A lower bound worked in full for 2-chlorobutadiene (C₄H₅Cl) with C1–C2 at 1.9 Å, (4e, 4o)

The model geometry is planar Cs, with these bond lengths in Å: C1–C2 1.33; C2–C3 1.45; C3–Cl 1.74; C3–C4 1.33; C1–H1 1.08; C1–H2 1.08; C2–H3 1.08; C4–H4 1.07; C4–H5 1.08. Angles: C3–C2–C1 126°, C4–C3–C2 124°, Cl–C3–C2 117°, H3–C2–C1 121°, H1–C1–C2 121°, H2–C1–C2 122°, H4–C4–C3 122°, H5–C4–C3 121°. Dihedrals: C4–C3–C2–C1 180°, C3–C2–C1–H1 180°, H4–C4–C3–C2 180°. From there C1–C2 is set to 1.9 Å, the pieces moving rigidly. H is the Coulomb Hamiltonian of 4 electrons in the 4 natural orbitals of a ¹A′ CASSCF/6-31G solution, with 21 inner orbitals (18 a′, 3 a″) kept full.

Orbitals (Cs labels; main atomic weights):
1 (a′): σ(C1–C2); C2 2p 37%, C1 2p 37%
2 (a″): π(C1–C2); C1 2p 49%, C2 2p 45%
3 (a″): π*(C1–C2); C1 2p 50%, C2 2p 44%
4 (a′): σ*(C1–C2); C1 2p 34%, C2 2p 31%, C2 2s 17%

With E_pq = Σ_σ a†_pσ a_qσ, and leaving out the constant energy of the nuclei and inner orbitals, H = Σ h_pq E_pq + ½ Σ (pq|rs)(E_pq E_rs − δ_qr E_ps). The integrals below, rounded to whole millihartrees (mEh), define this finite model, whose lower bounds say nothing about the continuum. Those not related to them by permutation symmetry are zero.
h₁₁ = −1887, h₂₂ = −1453, h₃₃ = −1367, h₄₄ = −1458, h₁₄ = −6, h₂₃ = 25
(11|11) = 557, (22|22) = 382, (33|33) = 413, (44|44) = 570, (11|22) = 410, (11|33) = 413, (11|44) = 547, (22|33) = 393, (22|44) = 421, (33|44) = 435
(12|12) = 36, (13|13) = 18, (14|14) = 161, (23|23) = 153, (24|24) = 25, (34|34) = 33
(11|14) = 7, (11|23) = −7, (12|34) = 32, (13|24) = 21, (14|22) = −1, (14|23) = 123, (14|33) = −4, (22|23) = −12, (23|33) = −16, (23|44) = −13, (24|34) = −1

Enclose its lowest singlet energy E by a trial state and a certificate short enough to check.

Energy bounds are rounded outwards (lower ones down, upper ones up), and floors on eigenvalues and the certificate's constant are rounded down. Gaps come from the printed energies.

The determinant Φ with occupations |2200⟩ has E₀ = 2h₁₁ + 2h₂₂ + (11|11) + (22|22) + 4(11|22) − 2(12|12) = −4173. These orthogonal functions have its spin:
E₃₂²Φ/2, with coupling to Φ (23|23) = 153, lies −2h₂₂ + 2h₃₃ − (22|22) + (33|33) − 4(11|22) + 4(11|33) + 2(12|12) − 2(13|13) = 251 above it
E₄₁²Φ/2, with coupling to Φ (14|14) = 161, lies −2h₁₁ + 2h₄₄ − (11|11) + (44|44) − 4(11|22) + 4(22|44) + 2(12|12) − 2(24|24) = 937 above it
E₃₂E₄₁Φ, with squared norm 4 and coupling to Φ −2(13|24) + 4(14|23) = 450
E₃₁²E₄₂²Φ/4, with coupling to Φ 0
On Φ and these, H − E₀ has the lower triangle [0; 153, 251; 161, 0, 937; 450, 428, 428, 3540; 0, 161, 153, 450, 1180]. The coefficients 1, −0.38, −0.14, −0.07, 0.09 give E ≤ −4173 − 132.226/1.1917 ≤ −4283.95. Full CI, which is numerically exact, gives E ≤ −4292.110, so the correlation energy E₀ − E is 119.110 mEh.

On 4 electrons, H is a sum over pairs of K = (h + h′)/3 + v, where h and h′ act on the pair's two electrons and v is their repulsion. A singlet has on average 3 singlet and 3 triplet pairs. Each costs at least K's lowest eigenvalue for its spin (the D condition). The normalized pair 11 has 2×(−1887)/3 + 557 = −701.0, and 12 has (−1887 − 1453)/3 + 410 ± 36. Here are K's blocks, as rounded lower triangles, each with a floor on its eigenvalues that was proved by exact elimination.
Singlet 11, 14, 22, 23, 33, 44: [−701.0; 7.1, −407.0; 36.0, 0, −586.7; 0, 53.0, −5.2, −394.0; 18.0, 0, 153.0, −10.8, −498.3; 161.0, −2.8, 25.0, −1.4, 33.0, −402.0] ≥ −775.8
Singlet 12, 13, 24, 34: [−667.3; 1.3, −653.7; −3.0, 155.0, −524.3; 144.0, −6.0, −5.7, −473.7] ≥ −757.8
Triplet 12, 13, 24, 34: [−739.3; 1.3, −689.7; 3.0, −91.0, −574.3; −102.0, 6.0, −3.7, −539.7] ≥ −782.6
Triplet 14, 23: [−729.0; 11.0, −700.0] ≥ −732.8
So E ≥ −3×775.8 − 3×782.6 = −4675.2, a gap of 322% of the correlation energy.

Holes give the Q condition. The full shell has the Fock elements F₁₁ = −1887 + 557 + 2×410 − 36 + 2×413 − 18 + 2×547 − 161 = 1195, F₂₂ = −1453 + 382 + 2×410 − 36 + 2×393 − 153 + 2×421 − 25 = 1163, F₃₃ = −1367 + 413 + 2×413 − 18 + 2×393 − 153 + 2×435 − 33 = 1324, F₄₄ = −1458 + 570 + 2×547 − 161 + 2×421 − 25 + 2×435 − 33 = 1699, F₁₄ = −9 and F₂₃ = −42, and the energy tr(h + F) = −784. Its 4 holes have −F for h and the same repulsion, and form 3 singlet and 3 triplet pairs.
Singlet 11, 14, 22, 23, 33, 44: [−239.7; 14.1, −256.7; 36.0, 0, −393.3; 0, 53.0, 2.8, −283.0; 18.0, 0, 153.0, −2.8, −469.7; 161.0, 4.2, 25.0, −1.4, 33.0, −562.7] ≥ −634.3
Singlet 12, 13, 24, 34: [−340.0; 7.0, −408.7; 2.0, 155.0, −508.0; 144.0, −1.0, 0, −539.7] ≥ −621.6
Triplet 12, 13, 24, 34: [−412.0; 7.0, −444.7; −2.0, −91.0, −558.0; −102.0, 1.0, 2.0, −605.7] ≥ −649.8
Triplet 14, 23: [−578.7; 11.0, −589.0] ≥ −596.0
So E ≥ −784 − 3×634.3 − 3×649.8 = −4636.3, a gap of 289%.

Subtracting squares first does better. Let γ_pq = ⟨E_pq⟩ and Γ_pq,rs = Σ_στ ⟨a†_pσ a†_qτ a_sτ a_rσ⟩ = Γ_qp,sr = Γ_rs,pq in a real state, so that ⟨H⟩ = Σ h_pq γ_pq + ½ Σ (pr|qs) Γ_pq,rs. ‖B‖² is ⟨B†B⟩ summed over any spin components, P†_pq = a†_p↑a†_q↓ + a†_q↑a†_p↓ (one term if p = q), and σ_pq = a†_p σ a_q with Pauli's matrices.
s₁ = ‖E₁₄ + 0.58E₂₃ + 0.39E₃₂ + 0.24E₄₁‖² = 0.0576γ₁₁ + 0.1521γ₂₂ + 0.3364γ₃₃ + γ₄₄ + 1.0576Γ₁₄,₄₁ + 0.4885Γ₂₃,₃₂ + 0.48Γ₁₁,₄₄ + 1.0584Γ₁₂,₄₃ + 1.3472Γ₁₃,₄₂ + 0.4524Γ₂₂,₃₃
s₂ = ‖E₁₂ + 0.57E₄₃‖² = γ₂₂ + 0.3249γ₃₃ + Γ₁₂,₂₁ + 0.3249Γ₃₄,₄₃ + 1.14Γ₁₃,₂₄
s₃ = ‖σ₁₄ + 0.26σ₂₃ − 0.18σ₄₁ − 0.17σ₃₂‖² = 0.0972γ₁₁ + 0.0867γ₂₂ + 0.2028γ₃₃ + 3γ₄₄ − 2.0648Γ₁₄,₁₄ − 1.0324Γ₁₄,₄₁ − 0.193Γ₂₃,₂₃ − 0.0965Γ₂₃,₃₂ + 1.08Γ₁₁,₄₄ + 0.8672Γ₁₂,₃₄ + 0.4336Γ₁₂,₄₃ − 1.1624Γ₁₃,₂₄ − 0.5812Γ₁₃,₄₂ + 0.2652Γ₂₂,₃₃
s₄ = ‖P†₂₂ + 0.56P†₁₁ + 0.37P†₃₃ + 0.19P†₄₄‖² = 1.4866 − 0.3136γ₁₁ − γ₂₂ − 0.1369γ₃₃ − 0.0361γ₄₄ + 0.1568Γ₁₁,₁₁ + 0.5Γ₂₂,₂₂ + 0.06845Γ₃₃,₃₃ + 0.01805Γ₄₄,₄₄ + 0.56Γ₁₁,₂₂ + 0.2072Γ₁₁,₃₃ + 0.1064Γ₁₁,₄₄ + 0.37Γ₂₂,₃₃ + 0.19Γ₂₂,₄₄ + 0.0703Γ₃₃,₄₄
s₅ = ‖σ₁₁ + 0.86σ₂₂‖² = 3γ₁₁ + 2.2188γ₂₂ − 3Γ₁₁,₁₁ − 1.72Γ₁₂,₁₂ − 3.44Γ₁₂,₂₁ − 2.2188Γ₂₂,₂₂
s₆ = ‖E₃₃ + 0.97E₂₂ − 0.97E₁₁ − 0.79E₄₄‖² = 0.9409γ₁₁ + 0.9409γ₂₂ + γ₃₃ + 0.6241γ₄₄ + 0.9409Γ₁₁,₁₁ − 1.8818Γ₁₂,₁₂ − 1.94Γ₁₃,₁₃ + 1.5326Γ₁₄,₁₄ + 0.9409Γ₂₂,₂₂ + 1.94Γ₂₃,₂₃ − 1.5326Γ₂₄,₂₄ + Γ₃₃,₃₃ − 1.58Γ₃₄,₃₄ + 0.6241Γ₄₄,₄₄
s₇ = ‖P†₁₁ + 0.19P†₁₄ + 0.15P†₄₄‖² = 1.0947 − 1.0361γ₁₁ − 0.0586γ₄₄ − 0.437γ₁₄ + 0.5Γ₁₁,₁₁ + 0.0361Γ₁₄,₁₄ + 0.0361Γ₁₄,₄₁ + 0.01125Γ₄₄,₄₄ + 0.38Γ₁₁,₁₄ + 0.15Γ₁₁,₄₄ + 0.057Γ₁₄,₄₄
s₈ = ‖P†₂₂ − 0.92P†₂₃ + 0.54P†₃₃‖² = 2.9844 − 1.8464γ₂₂ − 1.138γ₃₃ + 2.8336γ₂₃ + 0.5Γ₂₂,₂₂ + 0.8464Γ₂₃,₂₃ + 0.8464Γ₂₃,₃₂ + 0.1458Γ₃₃,₃₃ − 1.84Γ₂₂,₂₃ + 0.54Γ₂₂,₃₃ − 0.9936Γ₂₃,₃₃

In ⟨H⟩ − 200s₁ − 97.7s₂ − 45s₃ − 60s₄ − 23.4s₅ − 16s₆ − 34.8s₇ − 3.3s₈, these coefficients change:
constant: −1.4866×60 − 1.0947×34.8 − 2.9844×3.3 ≥ −137.15
γ₁₁: −1887 − 0.0576×200 − 0.0972×45 + 0.3136×60 − 3×23.4 − 0.9409×16 + 1.0361×34.8 ≈ −1933.28
γ₂₂: −1453 − 0.1521×200 − 97.7 − 0.0867×45 + 60 − 2.2188×23.4 − 0.9409×16 + 1.8464×3.3 ≈ −1585.9
γ₃₃: −1367 − 0.3364×200 − 0.3249×97.7 − 0.2028×45 + 0.1369×60 − 16 + 1.138×3.3 ≈ −1479.18
γ₄₄: −1458 − 200 − 3×45 + 0.0361×60 − 0.6241×16 + 0.0586×34.8 ≈ −1798.78
γ₁₄: −12 + 0.437×34.8 ≈ 3.21
γ₂₃: 50 − 2.8336×3.3 ≈ 40.65
Γ₁₁,₁₁: 278.5 − 0.1568×60 + 3×23.4 − 0.9409×16 − 0.5×34.8 ≈ 306.84
Γ₁₂,₁₂: 410 + 1.72×23.4 + 1.8818×16 ≈ 480.36
Γ₁₂,₂₁: 36 − 97.7 + 3.44×23.4 ≈ 18.8
Γ₁₃,₁₃: 413 + 1.94×16 = 444.04
Γ₁₄,₁₄: 547 + 2.0648×45 − 1.5326×16 − 0.0361×34.8 ≈ 614.14
Γ₁₄,₄₁: 161 − 1.0576×200 + 1.0324×45 − 0.0361×34.8 ≈ −5.32
Γ₂₂,₂₂: 191 − 0.5×60 + 2.2188×23.4 − 0.9409×16 − 0.5×3.3 ≈ 196.22
Γ₂₃,₂₃: 393 + 0.193×45 − 1.94×16 − 0.8464×3.3 ≈ 367.85
Γ₂₃,₃₂: 153 − 0.4885×200 + 0.0965×45 − 0.8464×3.3 ≈ 56.85
Γ₂₄,₂₄: 421 + 1.5326×16 ≈ 445.52
Γ₃₃,₃₃: 206.5 − 0.06845×60 − 16 − 0.1458×3.3 ≈ 185.91
Γ₃₄,₃₄: 435 + 1.58×16 = 460.28
Γ₃₄,₄₃: 33 − 0.3249×97.7 ≈ 1.26
Γ₄₄,₄₄: 285 − 0.01805×60 − 0.6241×16 − 0.01125×34.8 ≈ 273.54
Γ₁₁,₁₄: 14 − 0.38×34.8 ≈ 0.78
Γ₁₁,₂₂: 36 − 0.56×60 = 2.4
Γ₁₁,₃₃: 18 − 0.2072×60 ≈ 5.57
Γ₁₁,₄₄: 161 − 0.48×200 − 1.08×45 − 0.1064×60 − 0.15×34.8 ≈ 4.8
Γ₁₂,₃₄: 42 − 0.8672×45 ≈ 2.98
Γ₁₂,₄₃: 246 − 1.0584×200 − 0.4336×45 ≈ 14.81
Γ₁₃,₂₄: 64 − 1.14×97.7 + 1.1624×45 = 4.93
Γ₁₃,₄₂: 246 − 1.3472×200 + 0.5812×45 ≈ 2.71
Γ₁₄,₄₄: −0.057×34.8 ≈ −1.98
Γ₂₂,₂₃: −24 + 1.84×3.3 ≈ −17.93
Γ₂₂,₃₃: 153 − 0.4524×200 − 0.2652×45 − 0.37×60 − 0.54×3.3 ≈ 26.6
Γ₂₂,₄₄: 25 − 0.19×60 = 13.6
Γ₂₃,₃₃: −32 + 0.9936×3.3 ≈ −28.72
Γ₃₃,₄₄: 33 − 0.0703×60 ≈ 28.78
Sharing each, unrounded, among its equal moments gives new integrals, and a new K.
Singlet 11, 14, 22, 23, 33, 44: [−675.18; 1.30, −635.20; 2.40, 0, −664.84; 0, 53.00, −3.10, −596.99; 5.57, 0, 26.60, −10.73, −614.30; 4.80, −0.65, 13.60, −1.41, 28.78, −652.11] ≥ −676.54
Singlet 12, 13, 24, 34: [−673.91; −0.23, −675.45; −0.47, 3.82, −657.71; 8.89, −3.47, −7.23, −631.12] ≥ −676.43
Triplet 12, 13, 24, 34: [−711.50; −0.23, −711.45; 0.47, 1.11, −707.71; −5.92, 3.47, −5.23, −633.63] ≥ −712.06
Triplet 14, 23: [−624.56; 11.00, −710.69] ≥ −712.08
So E ≥ −137.15 − 3×676.54 − 3×712.08 = −4303.01, a gap of 9.2%, and with the short trial state −4303.01 ≤ E ≤ −4283.95.

What each square buys, with the weights optimized afresh each time:
square | E ≥ with those up to it | E ≥ with all but it
s₁ | −4473.2 | −4599
s₂ | −4405.1 | −4437.6
s₃ | −4395.6 | −4359.4
s₄ | −4389.3 | −4358.8
s₅ | −4363.9 | −4387.7
s₆ | −4315.0 | −4343.7
s₇ | −4306.6 | −4312.2
s₈ | −4302.0 | −4306.6

A semidefinite program over all squares of aa, a†a† and a†a (DQG) certifies −4297.46 (a gap of 4.5%, in 0.03 s). Adding T1 and T2′, the sums of two squares of cubic operators whose three-electron terms cancel, gives −4292.572 (a gap of 0.39%, in 0.1 s).